A wire network of nine cells at flux 1/10 per square

1 1 2 ·
1 1 2 3
1 4 5 6
7 8 5 9

Equal digits mark the unit squares of one cell, and thin wires follow the cells' outlines. With f = 1/10 flux quanta per square, bound the lowest eigenvalue λ of (−i d/ds − a)², where a is the vector potential along a wire and junctions are Kirchhoff. In a superconductor, λ sets the Little–Parks shift of Tc.

Bounds are rounded outwards (lower ones down, upper ones up). Percentages come from the printed bounds.

From the picture's lower left corner, the junctions are at A(2, 4), B(3, 3), C(2, 2), D(3, 2), E(4, 2), F(0, 1), G(1, 1), H(2, 1), I(3, 1), J(4, 1), K(1, 0), L(2, 0), M(3, 0). A ring of length P whose flux is δ from an integer costs at least (2πδ/P)². Share out each wire's kinetic energy among rings:

cells enclosed | wires | P | flux | level | share | share×level ≥
1 | AC AF CG FG | 10 | 1/2 | π²/100 | 1/5 | 0.0197
9 | IJ IM JM | 4 | 1/10 | π²/400 | 3/10 | 0.0074
1, 2 | AB AF BD CD CG FG | 12 | 7/10 | π²/400 | 3/10 | 0.0074
1, 7 | AC AF CG FK GK | 12 | 3/5 | π²/225 | 3/10 | 0.0131
2, 3 | AB AC BE CD DE | 8 | 3/10 | 9π²/1600 | 1/10 | 0.0055
3, 6 | BD BE DI EJ IJ | 6 | 1/5 | π²/225 | 2/5 | 0.0175
7, 8 | FG FK GH HL KL | 6 | 1/5 | π²/225 | 2/5 | 0.0175
2, 3, 5 | AB AC BE CH DE DI HL IM LM | 12 | 1/2 | π²/144 | 1/5 | 0.0137
2, 5, 6 | AB AC BD CH DE EJ HL IJ IM LM | 12 | 1/2 | π²/144 | 1/10 | 0.0068
2, 5, 9 | AB AC BD CH DI HL IJ JM LM | 12 | 1/2 | π²/144 | 1/10 | 0.0068
3, 5, 6, 8 | BD BE CD CH EJ GH GK IJ IM KL LM | 12 | 1/2 | π²/144 | 1/10 | 0.0068
4, 5, 7, 8 | CD CG DI FG FK IM KL LM | 10 | 1/2 | π²/100 | 1/10 | 0.0098
5, 6, 8, 9 | CD CH DE EJ GH GK JM KL LM | 10 | 1/2 | π²/100 | 3/10 | 0.0296
1, 2, 3, 4, 5, 6, 7, 8, 9 | AB AF BE EJ FK JM KL LM | 16 | 3/2 | π²/256 | 1/10 | 0.0038

No wire's shares may exceed 1 in all, and each wire collects share×level from every ring through it. The phase θ is for later.

wire | cells beside it | ℓ | θ = 2πf∫x dy | share used | cost per probability
AB | 2 | 2 | −3π/5 | 9/10 | 0.0074 + 0.0055 + 0.0137 + 0.0068 + 0.0068 + 0.0038 = 0.0440
AC | 1, 2 | 2 | −4π/5 | 1 | 0.0197 + 0.0131 + 0.0055 + 0.0137 + 0.0068 + 0.0068 = 0.0656
AF | 1 | 5 | 0 | 9/10 | 0.0197 + 0.0074 + 0.0131 + 0.0038 = 0.0440
BD | 2, 3 | 1 | −3π/5 | 1 | 0.0074 + 0.0175 + 0.0068 + 0.0068 + 0.0068 = 0.0453
BE | 3 | 2 | −4π/5 | 9/10 | 0.0055 + 0.0175 + 0.0137 + 0.0068 + 0.0038 = 0.0473
CD | 2, 5 | 1 | 0 | 9/10 | 0.0074 + 0.0055 + 0.0068 + 0.0098 + 0.0296 = 0.0591
CG | 1, 4 | 2 | −π/5 | 9/10 | 0.0197 + 0.0074 + 0.0131 + 0.0098 = 0.0500
CH | 4, 5 | 1 | −2π/5 | 4/5 | 0.0137 + 0.0068 + 0.0068 + 0.0068 + 0.0296 = 0.0637
DE | 3, 6 | 1 | 0 | 7/10 | 0.0055 + 0.0137 + 0.0068 + 0.0296 = 0.0556
DI | 5, 6 | 1 | −3π/5 | 4/5 | 0.0175 + 0.0137 + 0.0068 + 0.0098 = 0.0478
EJ | 6 | 1 | −4π/5 | 1 | 0.0175 + 0.0068 + 0.0068 + 0.0296 + 0.0038 = 0.0645
FG | 1, 7 | 1 | 0 | 1 | 0.0197 + 0.0074 + 0.0175 + 0.0098 = 0.0544
FK | 7 | 2 | 0 | 9/10 | 0.0131 + 0.0175 + 0.0098 + 0.0038 = 0.0442
GH | 4, 8 | 1 | 0 | 4/5 | 0.0175 + 0.0068 + 0.0296 = 0.0539
GK | 7, 8 | 1 | −π/5 | 7/10 | 0.0131 + 0.0068 + 0.0296 = 0.0495
HL | 5, 8 | 1 | −2π/5 | 4/5 | 0.0175 + 0.0137 + 0.0068 + 0.0068 = 0.0448
IJ | 6, 9 | 1 | 0 | 1 | 0.0074 + 0.0175 + 0.0068 + 0.0068 + 0.0068 = 0.0453
IM | 5, 9 | 1 | −3π/5 | 4/5 | 0.0074 + 0.0137 + 0.0068 + 0.0068 + 0.0098 = 0.0445
JM | 9 | 2 | −4π/5 | 4/5 | 0.0074 + 0.0068 + 0.0296 + 0.0038 = 0.0476
KL | 8 | 1 | 0 | 1 | 0.0175 + 0.0068 + 0.0098 + 0.0296 + 0.0038 = 0.0675
LM | 5 | 1 | 0 | 1 | 0.0137 + 0.0068 + 0.0068 + 0.0068 + 0.0098 + 0.0296 + 0.0038 = 0.0773

The cheapest wire bounds the whole, so λ ≥ 0.0440, set by AB and AF. From above, London's trial state has constant modulus. If its phase winds (1, 0, 0, 0, 0, 0, 0, 0, 0) times around the cells, its loop currents 2πj obey Kirchhoff's equations, with lengths as resistances and winding − flux as the source:

10j₁ − 2j₂ − 2j₄ − j₇ = 1 − 1/2
−2j₁ + 6j₂ − j₃ − j₅ = −1/5
−j₂ + 4j₃ − j₆ = −1/10
−2j₁ + 4j₄ − j₅ − j₈ = −1/10
−j₂ − j₄ + 6j₅ − j₆ − j₈ − j₉ = −1/5
−j₃ − j₅ + 4j₆ − j₉ = −1/10
−j₁ + 4j₇ − j₈ = −1/10
−j₄ − j₅ − j₇ + 4j₈ = −1/10
−j₅ − j₆ + 4j₉ = −1/10

Thus j ≈ (0.02710, −0.04768, −0.05601, −0.04931, −0.08428, −0.07636, −0.03501, −0.06715, −0.06516), and Σj×(right side) ≈ 0.074842. Times 4π², over the total length 31, this gives λ ≤ 0.09532. The windings (1, 0, 0, 0, 1, 0, 0, 0, 0) give the next-lowest value, 0.1815.

Solving on each wire gives an exact count. The levels below k² number Σ⌊kℓ/π⌋ plus the negative pivots of the Hermitian matrix with diagonal Σ cot kℓ and off-diagonals −Σexp(iθ)/sin kℓ.

Here every kℓ is below π, so only the pivots count.

k | pivots, A to M | count
0.2966 | 3.05, 5.19, 8.25, 9.18, 5.25, 4.30, 8.43, 6.10, 7.82, 3.32, 3.90, 2.58, 0.0062 | 0
0.2967 | 3.05, 5.19, 8.25, 9.18, 5.25, 4.30, 8.43, 6.10, 7.82, 3.32, 3.90, 2.57, −0.0030 | 1

The count gives 0.087971 ≤ λ ≤ 0.088031. The rings reach 50% of that upper bound, and London's exceeds it by 8.3%.

The three methods at this and other fields:

flux f | rings' bound, best shares | λ | London's bound | windings
1/16 | 0.0313 | 0.0608 to 0.0609 | 0.0758 | (0, 0, 0, 0, 0, 0, 0, 0, 0)
1/10 | 0.0468 | 0.087971 to 0.088031 | 0.0954 | (1, 0, 0, 0, 0, 0, 0, 0, 0)
1/8 | 0.0511 | 0.0986 to 0.0987 | 0.138 | (1, 0, 0, 0, 0, 0, 0, 0, 0)
3/16 | 0.0674 | 0.121 to 0.122 | 0.173 | (1, 0, 0, 0, 1, 0, 0, 0, 0)
1/4 | 0.0832 | 0.151 to 0.152 | 0.248 | (1, 1, 0, 0, 1, 0, 0, 0, 0)
3/8 | 0.0463 | 0.142 to 0.143 | 0.368 | (2, 1, 0, 0, 1, 0, 0, 1, 0)
1/2 | 0.0811 | 0.143 to 0.144 | 0.372 | (2, 1, 1, 1, 1, 0, 1, 0, 1)